Bounds on the spin states of two spin-1/2 ions joined by a ligand at 80°

The cluster has four orbitals and six electrons, with model parameters in eV:
- ions A and B: orbital d₁ at ε = −5; U = 8
- ligand L: orbitals x and y at ε = −8; U = 4, J = 0.8
Each atom has Σ εᵢnᵢ + U Σ nᵢ↑nᵢ↓, plus Kanamori's (U − 5J/2)nᵢnⱼ − 2J Sᵢ·Sⱼ + J(c†ᵢ↑c†ᵢ↓cⱼ↓cⱼ↑ + h.c.) for each pair of its orbitals. The hopping −t Σσ (c†ᵢσ cⱼσ + h.c.) has t = 0.96 for A(d₁)–L(x); t = −0.96 for B(d₁)–L(x); t = 1.15 for A(d₁)–L(y) and B(d₁)–L(y); t = −0.1 for A(d₁)–B(d₁).

E(S) is this finite model's lowest energy with total spin S, measured from −26 eV, the rounded minimum without hopping. Which spin is lowest, and how much of the Hilbert space does a proof need?

Bounds are rounded outwards (lower ones down, upper ones up, after a tiny safety margin that can shift even round values). Differences and percentages come from the printed numbers.

Write n(s) for an atom with n electrons and spin s. The atomic multiplets used below are
- A and B: 0(0) at 0; 1(1/2) at −5; 2(0) at −2
- L: 2(1) at −14.4; 2(0) at −12.8 and −11.2; 3(1/2) at −16; 4(0) at −16

Sort the states of spin S into classes by the multiplet on each atom, merging classes that differ by a symmetry of the bond pattern. If a state's parts have lengths xₖ, then ⟨H⟩ ≥ Σ fₖxₖ² − 2Σ τₖₗxₖxₗ, where fₖ is class k's atomic energy and τₖₗ, for l < k, is the norm of the hopping between two classes. So this comparison matrix's lowest eigenvalue bounds E(S) from below. The matrix has five classes for S = 0 and three classes for S = 1. Hopping within a class lowers f by the amount shown.

class | A L B | f | τ to earlier rows, S = 0 | τ to earlier rows, S = 1 | x² at the bound, S = 0 | true weight
1 | 1(1/2) 4(0) 1(1/2) | 0 | – | – | 0.650 | 0.742
2 | 2(0) 3(1/2) 1(1/2) | 3 | 2.12 to 1, 0.100 within | 2.12 to 1, 0.100 within | 0.309 | 0.245
3 | 2(0) 2(1) 2(0) | 7.6 | no such state | 2.12 to 2 | – | –
4 | 2(0) 4(0) 0(0) | 8 | 0.200 to 1, 2.12 to 2 | no such state | 0.020 | 0.002
5 | 2(0) 2(0) 2(0) | 9.2 | 2.12 to 2 | no such state | 0.012 | 0.010
6 | 2(0) 2(0) 2(0) | 10.8 | 2.12 to 2 | no such state | 0.009 | 0.0006

With their entries unrounded, the matrices' lowest eigenvalues are at least −1.496 and −1.237. Next, keep all states below a cut in f. Alone they give an upper bound. Keeping their coupling to the rest, whose own block is replaced by floors from its comparison matrix, gives a lower bound. For S = 0 the cuts keep 1, 5 and 9 of 10 states. The last row is a verified diagonalization, and the others took 0.05 s in all.

method | E(0) | E(1)
classes by charge alone | ≥ −1.409 | ≥ −1.237
classes by multiplet | ≥ −1.496 | ≥ −1.237
cut at 1 eV | [−1.496, 0.001] | [−1.237, 0.001]
cut at 6 eV | [−1.223, −1.100] | [−1.206, −1.092]
cut at 10 eV | [−1.223, −1.215] | [−1.206, −1.205]
all states | [−1.2221, −1.2220] | [−1.2059, −1.2058]

For S = 0 the multiplet bound misses the last row's upper end by 0.274 eV, or 22% of |E(0)|, which measures the gain from hopping. Making the true state's couplings between classes all negative changes nothing, so the slack comes from its parts not attaining the norms and floors. Finer classes needn't help: for S = 0, splitting the charge classes by multiplet lowers the bound. The ground state is a singlet, and the triplet is 16.1 to 16.3 meV higher. Given its upper bound, the rows down to the cut at 6 eV already exclude the other spin shown.

With every hopping scaled, the bound by multiplet and a numerical eigenvector give these brackets.

factor | E(0) | E(1) | width/|E(0)|
0.25 | [−0.0957, −0.0923] | [−0.09255, −0.09165] | 3.7%
0.5 | [−0.387, −0.351] | [−0.3547, −0.3485] | 10%
1.5 | [−3.080, −2.368] | [−2.389, −2.323] | 30%
2 | [−4.907, −3.670] | [−3.676, −3.575] | 34%